Classical Heisenberg spins on the three-layer bcc(100) film, with J₁, J₂ and J₂′

The infinite three-layer bcc(100) film consists of the integer points (x, y, z) with x ≡ y ≡ z mod 2 and z = 0, 2 (type A) or 1 (type B), with metric R² = x² + y² + z². Each site has a classical unit vector S in three dimensions, and H = Σ J Sᵢ·Sⱼ, counting each pair once, with couplings labelled by symmetry class.

class | R² | example | pairs per site
1 | 3 | (0,0,0) to (1,1,1), A–B | 8/3
2 | 4 | (0,0,0) to (2,0,0), A–A, Δz = 0 | 4/3
2′ | 4 | (−1,1,1) to (1,1,1), B–B | 2/3

Bound the ground-state energy per site, E₀, for (J₁, J₂, J₂′) = (8, −3, 7), (−10, 5, 6), (5, 3, 4) and (−5, 1, 1).

Decimal bounds are rounded outwards (lower ones down, upper ones up). Gaps come from the printed bounds.

The Luttinger–Tisza method relaxes |S| = 1 on every site to ⟨|S|²⟩ = 1 on average. The energy is then a quadratic form in Fourier modes, so E₀ ≥ min λ(k), where λ is the lowest eigenvalue of Λ = ½ Σ J e^(ik·r), summed over the separations r from one sublattice to another. Here k·r = ux + vy, and the sublattices are those of (0,0,0), (0,0,2) and (1,1,1). The nonzero upper entries are
Λ₁₁ = Λ₂₂ = J₂(cos 2u + cos 2v)
Λ₁₃ = Λ₂₃ = 2J₁ cos u cos v
Λ₃₃ = J₂′(cos 2u + cos 2v)

Symmetric points of the zone, with some exact eigenvalues, are:
k₁ = (0°, 0°): 2J₂, and two more
k₂ = (90°, 0°): 0 (×3)
k₃ = (90°, 90°): −2J₂′, −2J₂ (×2)

For (8, −3, 7), in terms of each class's mean C = ⟨Sᵢ·Sⱼ⟩, the energy per site is E = (64/3)C₁ − 4C₂ + (14/3)C₂′ ≥ −30. A squared sum of the spins a, b, c, … of a cluster is never negative, and averaging it over the cluster's symmetry images constrains these means. Brackets give the classes of its pairs. Elaborate squares can do better than simple ones, but are listed only where they match the best bound from λ.
On the triangle a (0,0,0), b (−1,1,1), c (1,1,1) [ab, ac in class 1; bc in 2′], ⟨|2a + b + c|²⟩ = 6 + 8C₁ + 2C₂′, so L₁ = 3 + 4C₁ + C₂′ ≥ 0. So E + 62/3 = (14/3)L₁ + (8/3)(1 + C₁) + 4(1 − C₂) ≥ 0.
In floating point, λ = −20.7386, 0, −14 at the symmetric points. The least found is −20.7386, at k₁. That is weaker than the bound so far. The eigenvector at (0°, 0°) would need |S|² = (1.053, 1.053, 0.894) on the sublattices.
Lyons and Kaplan fix ⟨|S|²⟩ on each type of site, so a shift of Λ’s diagonal that sums to zero costs unit spins nothing. Adding 4/3 on A and −8/3 on B lifts the least λ to −62/3, at k₁.
Collinear spins at azimuth k·r + φ on the site at r (one φ for each sublattice), with k = (0°, 0°), φ = (0°, 0°, 180°), all at polar angle 90° (as whenever none is given), have C = (−1, 1, 1) and E = −62/3. So E₀ = −62/3. Relative to the size of the upper bound, the gaps were 45% (bonds) and 0 (squares).

For (−10, 5, 6), E = −(80/3)C₁ + (20/3)C₂ + 4C₂′ ≥ −112/3.
On the tetrahedron a (0,0,0), b (2,0,0), c (1,−1,1), d (1,1,1) [ac, ad, bc, bd in 1; ab in 2; cd in 2′], ⟨|a + b − c − d|²⟩ = 4 − 8C₁ + 2C₂ + 2C₂′, so L₂ = 2 − 4C₁ + C₂ + C₂′ ≥ 0. So E + 16 = (20/3)L₂ + (8/3)(1 − C₂′) ≥ 0.
Here λ = −17.3019, 0, −12 at the symmetric points. The least found is −17.3019, at k₁. That is weaker than the bound so far. The eigenvector at (0°, 0°) would need |S|² = (0.7765, 0.7765, 1.4470) on the sublattices.
Adding −6 on A and 12 on B lifts the least λ to −16, at k₁ and k₃.
Collinear spins with k = (0°, 0°), φ = (0°, 0°, 0°) have C = (1, 1, 1) and E = −16. So E₀ = −16. The gaps were 133% (bonds) and 0 (squares).

For (5, 3, 4), E = (40/3)C₁ + 4C₂ + (8/3)C₂′ ≥ −20.
On (0,0,0), (2,0,0), (1,1,1) [ac, bc in 1; ab in 2], L₃ = ⟨|a + b + c|²⟩ = 3 + 4C₁ + 2C₂ ≥ 0.
On the sites of L₂, ⟨|a + b + c + d|²⟩ = 4 + 8C₁ + 2C₂ + 2C₂′, so L₄ = 2 + 4C₁ + C₂ + C₂′ ≥ 0. So E + 22/3 = (2/3)L₃ + (8/3)L₄ ≥ 0.
Here λ = −7.1774, 0, −8 at the symmetric points. The least found is −8, at k₃. That is weaker than the bound so far. The eigenvector at (90°, 90°) would need |S|² = (0, 0, 3) on the sublattices.
Adding −8/9 on A and 16/9 on B lifts the least λ to −62/9, at k₁ and k₃. A grid of N steps along each reciprocal period misses at most B(2π/N)²/8, where B sums bounds on Λ's second derivatives in those phases. With B = 18, the grid N = 8192 (refined only where needed, in interval arithmetic) has the least λ = −62/9, and so proves E₀ ≥ −6.8889, in 0.1 s.
Collinear spins with k = (0°, 0°), φ = (0°, 0°, 180°) have C = (−1, 1, 1) and E = −20/3. Coplanar spins with k = (90°, −90°), φ = (0°, 0°, 180°) and polar angles (146.4°, 146.4°, 0°) have C = (−0.83292, 0.38752, 1) and E ≤ −6.8888. So −6.8889 ≤ E₀ ≤ −6.8888. The gaps were 190% (bonds), 6.5% (squares) and 0.0015% (Lyons–Kaplan, all from the grid and rounding).

For (−5, 1, 1), E = −(40/3)C₁ + (4/3)C₂ + (2/3)C₂′ ≥ −46/3. Better, E + 34/3 = (4/3)L₂ + 8(1 − C₁) + (2/3)(1 − C₂′) ≥ 0.
Here λ = −12.1421, 0, −2 at the symmetric points. The least found is −12.1421, at k₁. That is weaker than the bound so far. The eigenvector at (0°, 0°) would need |S|² = (3/4, 3/4, 3/2) on the sublattices.
Adding −10/3 on A and 20/3 on B lifts the least λ to −34/3, at k₁.
Collinear spins with k = (0°, 0°), φ = (0°, 0°, 0°) have C = (1, 1, 1) and E = −34/3. So E₀ = −34/3. The gaps were 35% (bonds) and 0 (squares).